Zero-point energy of ¹⁴N¹⁹F⁻ from local energies

The ²Π state of ¹⁴N¹⁹F⁻, not rotating and with electron spin ignored, is modelled in cm⁻¹ on the whole line by

H = −7.549 d²/dx² + V, V = 17980y² + 400y³ + 1900y⁴, y = 1 − e⁻ˣ < 1.

Here x = 1.9(r − 1.514) for a bond length r in Å, and the reduced mass 8.0613 u gives the kinetic coefficient K = 7.549. V was fitted to CCSD(T)/def2-TZVPPD energies from 1.27 to 2.02 Å (rms error 4 cm⁻¹ about its unrounded minimum) and made to keep a single well outside that range; the rounded numbers define H.

Enclose the lowest eigenvalue E₀, and test the spectroscopic formulas for ¹⁴N¹⁹F⁻ against it. All claims are about this model, not about experiment.

Bounds, including any figure marked "at least", are rounded outwards (lower ones down, upper ones up). Slacks and percentages come from the printed numbers.

Expanding, V = 17980(x² − 0.9778x³ + 0.6556x⁴ + …). Perturbation theory then gives levels Y₀₀ + ωₑ(v + ½) − ωₑxₑ(v + ½)², with ωₑ = 2√(7.549·17980) = 736.83382, ωₑxₑ = 6.10750 and Dunham's constant Y₀₀ = 0.27734.

A Morse curve D(y − η)² has levels (2v + 1)√(KD)(1 − η) − K(v + ½)². With D = 18002 and η = −0.00013, V minus that curve is about −0.0003042 − 4.681y − 22y² + 400y³ + 1900y⁴, which is at least −0.26 (lowest at y = 0.067). So

E₀ ≥ √(7.549·18002)·1.00013 − 7.549/4 − 0.26 ≥ 366.54.

For A = d/dx + W(y), H = K A†A + U with U = V − KW² + K(1 − y)dW/dy, so E₀ ≥ min U. A linear W repeats the Morse comparison. A term wy² in W would cancel the 400y³ at w ≈ 0.542, and keeps U bounded below for |w| < √(1900/7.549) = 15.9. Take

W = −0.4889 + 48.85y + 0.54y²,
U ≈ 366.964 − 0.03374y − 38.52y² + 1.73y³ + 1898y⁴.

U has minima 366.770 at y = −0.101 and 366.767 at y = 0.101, so E₀ ≥ 366.76. That removes 35% of the Morse bound's slack. It is still 0.40 under the best upper bound below, 367.161554. In an uncertified grid solution the discarded K⟨A†A⟩ accounts for 0.0012 cm⁻¹, and the rest is the mean of U above the bound.

From above, take φ = exp(−48.51x − 49e⁻ˣ). Integrating by parts, 98⟨yⁿ⁺¹⟩ = (0.98 − n)⟨yⁿ⟩ + n⟨yⁿ⁻¹⟩, so ⟨y⟩ = 0.01000, ⟨y²⟩ = 0.0102020408, ⟨y³⟩ = 9.7897×10⁻⁵ and ⟨y⁴⟩ = 0.000310289. The kinetic energy is 7.549·48.51/2, and

E₀ ≤ ⟨H⟩ ≈ 183.100995 + 183.432694 + 0.039159 + 0.589550, at most 367.16240.

The local energy Hφ/φ ≈ 368.09 − 7.398y − 145.1y² + 400y³ + 1900y⁴ has variance σ² = 1.7569. Also V ≥ 18100(y + 0.0004)² − 3, which puts E₁ above 1089. Temple's inequality, E₀ ≥ ⟨H⟩ − σ²/(E₁ − ⟨H⟩), then lowers ⟨H⟩ by 1.7569/(1089 − 367.16240) ≈ 0.002434, to E₀ ≥ 367.15996.

Now multiply φ by a polynomial F(y). Any positive ψ gives Barta's bound E₀ ≥ min Hψ/ψ, which is the factorization with W = −ψ′/ψ; a linear program chooses F for it. Temple's bound uses the F of lowest energy (Ritz's). Each slack is the distance below 367.161554, relative to the anharmonic shift |E₀ − ωₑ/2| = 1.26.

degree ≤ | Barta | slack | Temple | slack | Ritz (upper) | time
0 | 361.6 | 441% | 367.15996 | 0.13% | 367.16240 | 100 ms
2 | 366.65 | 41% | 367.1603 | 0.10% | 367.16208 | 300 ms
4 | 366.71 | 36% | 367.161490 | 0.0051% | 367.161570 | 400 ms
6 | 367.139 | 1.8% | 367.161553 | 7.9×10⁻⁵% | 367.161554 | 600 ms
8 | 367.1598 | 0.14% | 367.161553 | 7.9×10⁻⁵% | 367.161554 | 1.3 s

Barta's certificate for degree ≤ 6 is F = 1 + 9.7×10⁻⁵ y + 0.06271y² − 0.1227y³ − 0.734y⁴ − 0.462y⁵ + 0.26y⁶. Its local energy dips to 367.1397 at y = −0.213, 367.1396 at y = −0.027 and 367.1396 at y = 0.142, while φ has an rms width of 0.10 in y. Sturm's theorem shows that neither F nor (H − 367.139)(Fφ)/φ has a root with y ≤ 1.

No Barta bound in the table passes Temple's for φ alone. For ¹⁴N¹⁹F⁻ the best enclosure is 367.161553 ≤ E₀ ≤ 367.161554 cm⁻¹. Hence ωₑ/2 = 368.42 is too high by at least 1.2, ωₑ/2 − ωₑxₑ/4 = 366.890 is too low by at least 0.27 and ωₑ/2 − ωₑxₑ/4 + Y₀₀ = 367.16738 is too high by at least 0.0058.

Gaps and ratios use the printed bounds unless stated. Intermediate decimals and uncertified values are each rounded from full precision, but the tested formulas use the printed constants. The final lower bound is the table's at degree 6, and the worked certificates are lower rungs.